Proving the ground-state spin of ions of spin 1/2 and 1 joined by a ligand at 105° as the hopping varies

The cluster has five orbitals and seven electrons, with model parameters in eV:
- ion A: orbital d₁ at ε = −6; U = 8
- ligand L: orbitals x and y at ε = −6; U = 4, J = 1.2
- ion B: orbitals d₁ and d₂ at ε = −12; U = 8, J = 1
Each atom has Σ εᵢnᵢ + U Σ nᵢ↑nᵢ↓, plus Kanamori's (U − 5J/2)nᵢnⱼ − 2J Sᵢ·Sⱼ + J(c†ᵢ↑c†ᵢ↓cⱼ↓cⱼ↑ + h.c.) for each pair of its orbitals. The hopping −t Σσ (c†ᵢσ cⱼσ + h.c.) has t = 0.95 for A(d₁)–L(x); t = −0.95 for B(d₁)–L(x); t = 0.73 for A(d₁)–L(y) and B(d₁)–L(y); t = −0.1 for A(d₁)–B(d₁).

Let H(λ) be this Hamiltonian with every hopping multiplied by λ. E(S) is the finite model's lowest energy with seven electrons and total spin S. Which spin is lowest at each point of 1.6 ≤ λ ≤ 2.4?

Lower bounds are rounded down, intervals where the spin is proved are rounded inwards, and those that contain a crossing outwards. Percentages come from the printed intervals.

Values on a grid prove nothing in between, but each E is a minimum of functions linear in λ, and so is concave. It therefore lies above the chord through any two lower bounds, between their points, and below the straight line ⟨H(λ)⟩ of any one trial state, whose slope is that state's hopping energy per unit λ. The lower bounds below come from verified Cholesky factorizations (the numbers of multiplets are 40 for S = 1/2 and 10 for S = 3/2; 0.04 s in all), and the lines from the lowest state at each point, rounded upwards.

λ | E(1/2) ≥ | line above E(1/2) | E(3/2) ≥ | line above E(3/2)
1.6 | −39.2147 | −35.97 − 2.0278λ | −39.2859 | −35.9516 − 2.0839λ
2 | −40.0484 | −35.7813 − 2.1335λ | −40.1389 | −35.7923 − 2.1732λ
2.2 | −40.5281 | −33.6892 − 3.1085λ | −40.5767 | −35.7284 − 2.2037λ
2.4 | −41.1542 | −33.5919 − 3.1509λ | −41.0200 | −35.6725 − 2.2281λ

The lines above E(3/2) from λ = 1.6 and 2 meet at λ ≈ 1.78387, at a height of −39.6690. The rival chord, under E(1/2), is at −39.5979 there and clears both ends too, so S = 3/2 on that whole interval. Between λ = 2.2 and 2.4, the chord under E(1/2) minus the line −35.7284 − 2.2037λ above E(3/2) goes from 0.04844 to −0.13692, which gives S = 3/2 from 2.2 up to 2.2522. Between λ = 2.4 and 2.2, the chord under E(3/2) minus the line −33.5919 − 3.1509λ above E(1/2) goes from 0.13406 to −0.05282, which gives S = 1/2 from 2.4 down to 2.257. The points were chosen one at a time, each near the middle of a long stretch that was still open. Using every interval's chords and the lines from its two ends, they decide this much:

point added | proved | share of the range left open
1.6 and 2.4 | S = 3/2 on (1.6, 1.808); S = 1/2 on (2.264, 2.4) | 57%
2 | S = 3/2 on (1.6, 2.152); S = 1/2 on (2.259, 2.4) | 13%
2.2 | S = 3/2 on (1.6, 2.2522); S = 1/2 on (2.2548, 2.4) | 0.33%

The quartet and the doublet cross somewhere in 2.2522 ≤ λ ≤ 2.2548. At λ = 2.2 their lines' slopes are −2.2037 and −3.1085, so raising λ favours the doublet.